Two bosons in a tilted lattice of five wells, in one dimension

Two bosons (ħ = m = 1) move in the continuum between hard walls at x = ±5, in the potential v(x) = −0.5 cos(πx) + 0.2x. They have the Rydberg-dressed repulsion w(r) = 0.5/[1 + r⁶]. E is the lowest level, and E′ the second level.

Bounds, including those on one-particle levels, are rounded outwards (lower ones down, upper ones up). Gaps come from the printed numbers.

The lowest one-particle levels are:
orbital | free wavenumber | energy to first order in v | certified at least
1 | (1/10)π | 0.049 + 0 | −0.405
2 | (1/5)π | 0.197 + 0 | 0.041
3 | (3/10)π | 0.444 + 0 | 0.398
4 | (2/5)π | 0.790 + 0 | 0.775
Dropping w gives E ≥ −2 × 0.405 = −0.810.

A preliminary trial state gives E ≤ −0.57. Bazley's inequality w ≥ P[P(w + c)⁻¹P]⁻¹P − c holds for any projection P and shift c > 0. If P keeps the orbital products with energy under the cutoff −0.57 + c, all others stay at or above −0.57, and a finite matrix gives the bound. For the orbitals (1,1) alone, ⟨w⟩ ≈ 0.271 would become 1/1.409 − 0.5 ≈ 0.210 at c = 0.5. The cutoff −0.07 keeps (1,1) and (1,2), where 1/(w + 0.5) ≈ [[1.409, −0.143], [−0.143, 1.459]]. From unrounded entries and orbital energies, H becomes [[−0.591, 0.070], [0.070, −0.170]], which gives −0.603. The best trial state's main configurations in the first eight orbitals have these uncertified weights.
orbitals | energy | in that matrix's lowest state | in the best trial state
(1,1) | −2 × 0.405 = −0.810 | 0.9743 | 0.9440
(1,2) | −0.405 + 0.041 = −0.364 | 0.0257 | 0.0292
(2,2) | 2 × 0.041 = 0.082 | left out | 0.0161
(2,3) | 0.041 + 0.398 = 0.439 | left out | 0.0041
(1,3) | −0.405 + 0.398 = −0.007 | left out | 0.0025
(3,3) | 2 × 0.398 = 0.796 | left out | 0.0011
(1,4) | −0.405 + 0.775 = 0.370 | left out | 0.0009
all others | – | under 0.0005 | 0.0021

Rayleigh–Ritz gives upper bounds, and gaps are relative to w's effect, 0.233.
c | cutoff | states | lower | upper | gap | time
0.5 | −0.07 | 2 | −0.603 | −0.548 | 24% | 20 ms
1 | 0.43 | 5 | −0.585 | −0.566 | 8.2% | 20 ms
3 | 2.43 | 18 | −0.5782 | −0.5761 | 0.90% | 30 ms
10 | 9.43 | 73 | −0.57750 | −0.57738 | 0.052% | 30 ms
30 | 29.43 | 232 | −0.5774469 | −0.5774430 | 0.0017% | 70 ms
So −0.5774469 ≤ E ≤ −0.5774430. The trial state has ⟨w⟩ ≈ 0.188 and largest natural occupations 1.949, 0.048, 0.002, under 0.001.

The same method encloses the other states.
state | bound without w | main orbitals and weight | lower | upper | minus E
second level | −0.364 | (1,2), 79% | −0.1739871 | −0.1739839 | [0.4034559, 0.4034630]
third level | −0.007 | (1,3), 73% | 0.1663081 | 0.1663123 | [0.7437511, 0.7437592]

Other repulsions give:
w | E | E′ − E
0.05/[1 + r⁶] | [−0.78131, −0.78130] | [0.44373, 0.44375]
0.125/[1 + r⁶] | [−0.74266, −0.74265] | [0.43946, 0.43948]
0.25/[1 + r⁶] | [−0.68230, −0.68229] | [0.42970, 0.42972]
0.75/[1 + r⁶] | [−0.49377, −0.49375] | [0.37723, 0.37727]